H₅⁴⁺ as a bow tie: a lower bound from the local energy of a combination of Slater functions

An electron moves around these fixed nuclei, with positions (x, y, z) in bohr:
  1: charge 1 at (0, 0, 0)
  2: charge 1 at (1.57, 0.72, 0)
  3: charge 1 at (1.57, −0.72, 0)
  4: charge 1 at (−1.57, 0.72, 0)
  5: charge 1 at (−1.57, −0.72, 0)
E is the ground-state energy. In atomic units, without the constant repulsion between the nuclei, H = −∇²/2 + V, where V is the sum over the nuclei of −(charge)/(distance from the nucleus). Write Δ for ∇².
A variational calculation with many Gaussians gives E ≈ −2.8353 (computed). The task is to prove a lower bound without a basis set.

Terms that are alike share a coefficient, and are written as sums:
  Σ is over all the nuclei
  Σ_A is over nucleus 1
  Σ_B is over nuclei 2, 3, 4 and 5
  Σ_K is over the pairs (2, 3) and (4, 5), 1.4 apart
  Σ_L is over the pairs (1, 2), (1, 3), (1, 4) and (1, 5), 1.7 apart
  Σ_T is over the triples (1, 2, 3) and (1, 4, 5)
Inside a sum, a, b and d are the electron's distances from the first, second and third nucleus. So |∇a| = 1 and Δa = 2/a, and c = ∇a·∇b is the cosine of the angle between the directions to the two nuclei. Also r² = x² + y² + z².

For a positive function P, which may have cusps but no kink across a surface, the local energy of φ = P is
  W = Hφ/φ = V − ΔP/(2P).
For any state ψ, integration by parts gives ⟨ψ|H − W|ψ⟩ = ∫|∇ψ − ψ∇φ/φ|²/2 ≥ 0, so E ≥ inf W (Barta's inequality). If P is a linear combination of fixed functions, W ≥ a given bound is one linear constraint on the coefficients for each point, so the best bound comes from linear programs, and needs no integrals. Only a few constraints are active. Adding a multiple of f to P changes W at the rate ((V − W)f − Δf/2)/P. The sum of these rates, weighted by the active constraints' Lagrange multipliers, is the rate at which the best bound starts to change, so it gives the coefficient's sign. The exception is an f that outgrows P far away, as a negative coefficient would then make P negative. Limits are for ε → 0⁺. Where W diverges, the constraint is that its leading coefficient is not negative, and the rates are those of that coefficient. The rates use the printed coefficients. Multipliers and optimized values are only computed. The multipliers add up to 1, apart from those where W diverges, and negligible ones are left out. “Proved” means that P > 0 and W ≥ the bound were verified for all configurations by interval arithmetic on boxes, with 1/r as a coordinate far away, and with each pole bounded through its coefficient. Proved bounds are rounded down, and the gaps and their percentages come from the bounds and E as printed.

Far away, W tends to −k²/2 if P falls off as exp(−kr), so the bound can only approach E if k ≤ √(−2E) ≈ 2.38. Start with equal orbitals on all the nuclei, P = Σ(exp(−2.1a)). At a nucleus, W has a pole with coefficient 2.1/P minus the charge. For one nucleus of each kind:
  nucleus 1: P ≈ 1.106, coefficient 0.899
  nucleus 2: P ≈ 1.077, coefficient 0.950
No pole is negative, and E ≥ −3.95 is proved, which leaves a gap of 1.1 to the computed E. W is lowest at (0.9, 0, 0), 0.90 from nucleus 1, which is constraint (1).

Each new term comes from a scan of simple ones, with exponents and constants sized from the variational calculation. Every candidate in turn is added, with all the coefficients roughly optimized, and is set aside if that fails or makes them very large. One of the rest is picked by how close its bound comes to the computed E, with a penalty for a long formula. The other candidates shown are sampled afterwards, favouring those that gain, but leaving out any that beat it or nearly tie. Pairs of the candidates shown are tried too, though some may be skipped. A pair is kept only if it looks clearly better than those tried that include the term picked and have no tiny coefficient. The search also tries dropping a term that it added earlier. These tries are reported only when they are adopted.

Round 1. About 80 candidates are tried for a term βf, including these:
  f = Σ_B(a³ exp(−2.1a)), Δf = Σ_B((12a − 16.8a² + 4.41a³) exp(−2.1a)). It outgrows P far away, so β ≥ 0.
  f = Σ_T(exp(−0.7a − 0.7b − 0.7d)).
  f = Σ_L(exp(−1.68a − 0.42b)), Δf = Σ_L((−3.36/a − 0.84/b + 0.1764(17 + 8c)) exp(−1.68a − 0.42b)).
  f = Σ_B(a exp(−6a)), Δf = Σ_B((2/a − 24 + 36a) exp(−6a)).
  f = Σ_A(a exp(−2.1a)), Δf = Σ_A((2/a − 8.4 + 4.41a) exp(−2.1a)). It outgrows P far away, so β ≥ 0.
  f = exp(−3√(3 + r²)), Δf = (9r²/(3 + r²) + 3r²/((3 + r²)√(3 + r²)) − 9/√(3 + r²)) exp(−3√(3 + r²)).
  f = x² exp(−2.1√(1 + r²))/(1 + r²), Δf = (2/(1 + r²) − 14.7x²/((1 + r²)√(1 + r²)) − 14x²/(1 + r²)² + 4.41r²x²/(1 + r²)² + 10.5r²x²/((1 + r²)²√(1 + r²)) + 8r²x²/(1 + r²)³) exp(−2.1√(1 + r²)).
With all the coefficients optimized again:
  f | rate at (1) | best β | bound
  Σ_B(a³ exp(−2.1a)) | 0.16 | 0.18 | −3.93
  Σ_T(exp(−0.7a − 0.7b − 0.7d)) | 0.69 | 17 | −3.30
  Σ_L(exp(−1.68a − 0.42b)) | 0.87 | 0.97 | −3.75
  Σ_B(a exp(−6a)) | −0.089 | −2.9 | −3.71
  Σ_A(a exp(−2.1a)) | 0.41 | 0.99 | −3.73
  exp(−3√(3 + r²)) | 0.0084 | 98 | −3.73
  x² exp(−2.1√(1 + r²))/(1 + r²) | 0.28 | 1.1 | −3.70
Keep Σ_T(exp(−0.7a − 0.7b − 0.7d)), so that P = Σ(exp(−2.1a)) + β Σ_T(exp(−0.7a − 0.7b − 0.7d)).
With β = 17, E ≥ −3.31 is proved, which leaves a gap of 0.47.
At the optimum, the active constraints are:
  (1) (0, 0.7, 0), 0.70 from nucleus 1: multiplier 0.99
  (2) (0, 0.4, 0), 0.40 from nucleus 1: multiplier 0.01

Round 2. About 80 candidates are tried for a term γf, including these:
  f = Σ_L(b² exp(−2.1a)), Δf = Σ_L((6 − 4.2b²/a + 4.41b² − 8.4bc) exp(−2.1a)). It outgrows P far away, so γ ≥ 0.
  f = z² exp(−3√(3 + r²)), Δf = (2 + 9r²z²/(3 + r²) + 3r²z²/((3 + r²)√(3 + r²)) − 21z²/√(3 + r²)) exp(−3√(3 + r²)).
  f = exp(−2.1√(3 + r²)), Δf = (4.41r²/(3 + r²) + 2.1r²/((3 + r²)√(3 + r²)) − 6.3/√(3 + r²)) exp(−2.1√(3 + r²)).
  f = Σ_L((a − b)² exp(−1.05a − 1.05b)), Δf = Σ_L((4(a − b)/a − 2.1(a − b)²/a − 4(a − b)/b − 2.1(a − b)²/b + 4(1 − c) + 2.205(1 + c)(a − b)²) exp(−1.05a − 1.05b)).
With all the coefficients optimized again:
  f | rates at (1), (2) | weighted sum | best γ | bound
  Σ_L(b² exp(−2.1a)) | 0.73, 2.3 | 0.75 | 0.51 | −3.12
  z² exp(−3√(3 + r²)) | −0.0019, −0.0018 | −0.0019 | −7.2 | −3.29
  exp(−2.1√(3 + r²)) | 0.0099, 0.0013 | 0.0098 | 20 | −3.02
  Σ_L((a − b)² exp(−1.05a − 1.05b)) | 0.082, 0.64 | 0.088 | 0.36 | −3.29
Keep exp(−2.1√(3 + r²)), so that P = Σ(exp(−2.1a)) + β Σ_T(exp(−0.7a − 0.7b − 0.7d)) + γ exp(−2.1√(3 + r²)).
With γ = 20 and β = 3.3, E ≥ −3.018 is proved, which leaves a gap of 0.18.
At the optimum, the active constraints are:
  (1) (0.8, 0.9, 0), 0.79 from nucleus 2: multiplier 0.67
  (2) (0, 0.36, 0), 0.36 from nucleus 1: multiplier 0.33

Round 3. So far k = 2.1. Try other values in P = Σ(exp(−ka)) + β Σ_T(exp(−ka/3 − kb/3 − kd/3)) + γ exp(−k√(3 + r²)), with k/3 rounded up to two digits, optimizing the coefficients for each:
  k = 1.7: −3.189
  k = 1.9: −3.083
  k = 2: −3.037
  k = 2.1: −3.018
  k = 2.2: −3.055
  k = 2.3: −3.166
So k stays at 2.1.

Round 4. About 70 candidates are tried for a term δf, including these:
  f = Σ_B(exp(−3a)), Δf = Σ_B((9 − 6/a) exp(−3a)).
  f = Σ_L(exp(−1.05a − 2.1b)), Δf = Σ_L((−2.1/a − 4.2/b + 1.1025(5 + 4c)) exp(−1.05a − 2.1b)).
  f = Σ_B(a exp(−6a)).
  f = Σ_L(b² exp(−2.1a)). It outgrows P far away, so δ ≥ 0.
  f = Σ_K((a + b)² exp(−1.05a − 1.05b)), Δf = Σ_K((4(a + b)/a − 2.1(a + b)²/a + 4(a + b)/b − 2.1(a + b)²/b + 4(1 + c) − 8.4(1 + c)(a + b) + 2.205(1 + c)(a + b)²) exp(−1.05a − 1.05b)). It outgrows P far away, so δ ≥ 0.
  f = Σ_L(exp(−1.05a − 1.05b)), Δf = Σ_L((−2.1/a − 2.1/b + 2.205(1 + c)) exp(−1.05a − 1.05b)).
  f = Σ_A(exp(−2.1a)/(3 + a)), Δf = Σ_A((−4.2/(a(3 + a)) + 4.41/(3 + a) − 2/(a(3 + a)²) + 4.2/(3 + a)² + 2/(3 + a)³) exp(−2.1a)).
With all the coefficients optimized again:
  f | rates at (1), (2) | weighted sum | best δ | bound
  Σ_B(exp(−3a)) | −0.15, −0.072 | −0.12 | −0.41 | −2.965
  Σ_L(exp(−1.05a − 2.1b)) | 0.068, −0.037 | 0.033 | 0.13 | −3.014
  Σ_B(a exp(−6a)) | −0.042, −0.0022 | −0.029 | −1.5 | −2.980
  Σ_L(b² exp(−2.1a)) | −0.70, 4.3 | 0.95 | 0.043 | −3.001
  Σ_K((a + b)² exp(−1.05a − 1.05b)) | 0.17, −0.66 | −0.10 | no gain (meaning under about 1% of what is left to gain)
  Σ_L(exp(−1.05a − 1.05b)) | 0.11, 0.073 | 0.098 | 0.94 | −2.999
  Σ_A(exp(−2.1a)/(3 + a)) | −0.029, 0.16 | 0.033 | 1.2 | −3.002
Keep Σ_B(exp(−3a)), so that P = Σ(exp(−2.1a)) + β Σ_T(exp(−0.7a − 0.7b − 0.7d)) + γ exp(−2.1√(3 + r²)) + δ Σ_B(exp(−3a)).
With δ = −0.4, γ = 20 and β = 2.8, E ≥ −2.967 is proved, which leaves a gap of 0.13.
At the optimum, the active constraints are:
  (1) (0.8, 0.8, 0), 0.77 from nucleus 2: multiplier 0.65
  (2) (0, 0.41, 0), 0.41 from nucleus 1: multiplier 0.35
  (3) (1.57 + ε, 0.72, 0), on nucleus 2: the coefficient of 1/ε in W, multiplier 0.078

Round 5. About 70 candidates are tried for a term ηf, including these:
  f = z² exp(−2.1√(3 + r²))/(3 + r²), Δf = (2/(3 + r²) − 14.7z²/((3 + r²)√(3 + r²)) − 14z²/(3 + r²)² + 4.41r²z²/(3 + r²)² + 10.5r²z²/((3 + r²)²√(3 + r²)) + 8r²z²/(3 + r²)³) exp(−2.1√(3 + r²)).
  f = z² exp(−2.1√(1 + r²))/(1 + r²), Δf = (2/(1 + r²) − 14.7z²/((1 + r²)√(1 + r²)) − 14z²/(1 + r²)² + 4.41r²z²/(1 + r²)² + 10.5r²z²/((1 + r²)²√(1 + r²)) + 8r²z²/(1 + r²)³) exp(−2.1√(1 + r²)).
  f = Σ_B(a exp(−6a)).
  f = exp(−2.1√(1 + r²)), Δf = (4.41r²/(1 + r²) + 2.1r²/((1 + r²)√(1 + r²)) − 6.3/√(1 + r²)) exp(−2.1√(1 + r²)).
  f = Σ_K(exp(−2.1a − 1.05b) + exp(−1.05a − 2.1b)), Δf = Σ_K((−4.2/a − 2.1/b + 1.1025(5 + 4c)) exp(−2.1a − 1.05b) + (−2.1/a − 4.2/b + 1.1025(5 + 4c)) exp(−1.05a − 2.1b)).
  f = Σ_A(a² exp(−6a)), Δf = Σ_A((6 − 36a + 36a²) exp(−6a)).
With all the coefficients optimized again:
  f | rates at (1), (2), (3) | weighted sum | best η | bound
  z² exp(−2.1√(3 + r²))/(3 + r²) | −0.0038, −0.0056, 0 | −0.0044 | −9.2 | −2.930
  z² exp(−2.1√(1 + r²))/(1 + r²) | −0.023, −0.066, 0 | −0.038 | −0.39 | −2.954
  Σ_B(a exp(−6a)) | −0.045, −0.0024, −0.91 | −0.10 | −0.23 | −2.953
  exp(−2.1√(1 + r²)) | −0.0061, 0.054, −0.014 | 0.014 | 0.52 | −2.962
  Σ_K(exp(−2.1a − 1.05b) + exp(−1.05a − 2.1b)) | −0.082, −0.049, 0.22 | −0.053 | −0.16 | −2.956
  Σ_A(a² exp(−6a)) | −0.0090, 0.067, −0.000086 | 0.018 | 0.77 | −2.956
Keep z² exp(−2.1√(3 + r²))/(3 + r²), so that P = Σ(exp(−2.1a)) + β Σ_T(exp(−0.7a − 0.7b − 0.7d)) + γ exp(−2.1√(3 + r²)) + δ Σ_B(exp(−3a)) + ηz² exp(−2.1√(3 + r²))/(3 + r²).
With η = −9, δ = −0.4, γ = 21 and β = 2.9, E ≥ −2.933 is proved, which leaves a gap of 0.098.

In all, P = Σ(exp(−2.1a)) + 2.9 Σ_T(exp(−0.7a − 0.7b − 0.7d)) + 21 exp(−2.1√(3 + r²)) − 0.4 Σ_B(exp(−3a)) − 9z² exp(−2.1√(3 + r²))/(3 + r²)
gives E ≥ −2.933. The gap is 3.4% of the binding energy, −E.